Quantum Max Cut on a bipartite graph with 8 vertices and 10 edges, with weights

On 8 qubits, hᵢⱼ = (1 − SWAPᵢⱼ)/2 projects on a singlet. Bound the top eigenvalue λ of Σ w hᵢⱼ over the 10 edges:
w = 3 on 1–2, 2–7, 7–8
w = 2 on 2–3, 6–7
w = 1 on 1–6, 3–4, 3–8, 4–5, 5–6

Bounds are rounded outwards (lower ones down, upper ones up). Percentages come from the printed bounds, and the share of λ that the matching achieves is rounded down.

Any state's score bounds λ from below. A maximum cut, {1,3,5,7} | {2,4,6,8}, takes every edge, and scores 18/2 as a product state. Singlets on the matching 1–2, 3–4, 5–6, 7–8 leave 1/4 on the other edges, and score 8 + 10/4 = 10.5.

From above, a star of d edges has Σh ≤ (d+1)/2, so the positive parts of 2⟨h⟩ − 1 form a fractional matching. Its dual, yᵢ + yⱼ ≥ w with y = 3 on {2}, 2 on {8} and 1 on {4,6,7} (0 elsewhere), gives λ ≤ (18 + 8)/2 = 13.

Squares of Hermitian operators are nonnegative, and expand by h² = h and {hᵢⱼ, hᵢₖ} = (hᵢⱼ + hᵢₖ − hⱼₖ)/2. Images are under (1 8)(2 7)(3 6)(4 5).
  (7 − 5h₁₂ − 4h₁₆)² = 49 − 35h₁₂ − 30h₁₆ − 10h₂₆, weight 17, 2 images
  (9 − 6h₁₂ − 4h₂₃ − 3h₂₇)² = 81 − 51h₁₂ − 38h₂₃ − 30h₂₇ − 12h₁₃ − 9h₁₇ − 6h₃₇, weight 15, 2 images
  (10 − 7h₁₂ − 4(h₂₃ + h₂₇))² = 100 − 63h₁₂ − 42(h₂₃ + h₂₇) − 14(h₁₃ + h₁₇) − 8h₃₇, weight 22, 2 images
  (3 − 2(h₃₄ + h₄₅))² = 9 − 6(h₃₄ + h₄₅) − 2h₃₅, weight 76, 2 images
  (10 − 5h₁₆ − 6h₅₆ − 4h₆₇)² = 100 − 50h₁₆ − 57h₅₆ − 42h₆₇ − 15h₁₅ − 10h₁₇ − 12h₅₇, weight 8, 2 images
The weighted sum is ≥ 0, with constant 2×17×49 + 2×15×81 + 2×22×100 + 2×76×9 + 2×8×100 = 11464. Dropping non-edges, each coefficient of −h should reach 915w:
  1–2, 7–8: 17×35 + 15×51 + 22×63 = 2746
  1–6, 3–8: 17×30 + 8×50 = 910, short by 5 each
  2–3, 6–7: 15×38 + 22×42 + 8×42 = 1830
  2–7: 2×15×30 + 2×22×42 = 2748
  3–4, 5–6: 76×6 + 8×57 = 912, short by 3 each
  4–5: 2×76×6 = 912, short by 3
Since h ≤ 1, λ ≤ (11464 + 19)/915 < 12.5498.

Diagonalization certifies 12.08636 ≤ λ ≤ 12.08637. Measured from the lower end, the stars are 7.6% off and these squares 3.8%. At level k of a hierarchy, a semidefinite program finds the best sum of squares of degree-k polynomials in Paulis or swaps:
  Pauli level 1 (16 moments): λ ≤ 18.0001, 49% off
  swap level 1 (130 moments): λ ≤ 12.1438, 0.48% off
  Pauli level 2 (130 moments): λ ≤ 12.0937, 0.061% off
  swap level 1 plus products of two edges (292 moments, 0.2 s): λ ≤ 12.08637, <0.001% off

Uncertified ⟨h⟩ at swap level 1 (in brackets, the top eigenstate), for one edge of each symmetry class: 0.77 (0.78) on 1–2, 0.64 (0.63) on 1–6, 0.61 (0.59) on 2–3, 0.56 (0.57) on 2–7, 0.66 (0.63) on 3–4, 0.78 (0.80) on 4–5.

Total spin 4 scores 0. For each lower total spin S, the top eigenvalue, and its bound from swap level 1 with ⟨hS²⟩ = S(S+1)⟨h⟩ imposed:
  S = 3, irrep [7,1], dimension 8 − 1 = 7: x/2 ≈ 6.343, where x⁴ − 22x³ + 146x² − 380x + 340 = 0; bound 6.343
  S = 2, irrep [6,2], dimension 28 − 8 = 20: 9.474; bound 9.586
  S = 1, irrep [5,3], dimension 56 − 28 = 28: 11.242; bound 11.382
  S = 0, irrep [4,4], dimension 70 − 56 = 14: 12.086; bound 12.132
Only S = 0 has a bound reaching λ.

By the printed squares alone, the matching achieves 10.5/12.5498 ≥ 83.6% of λ.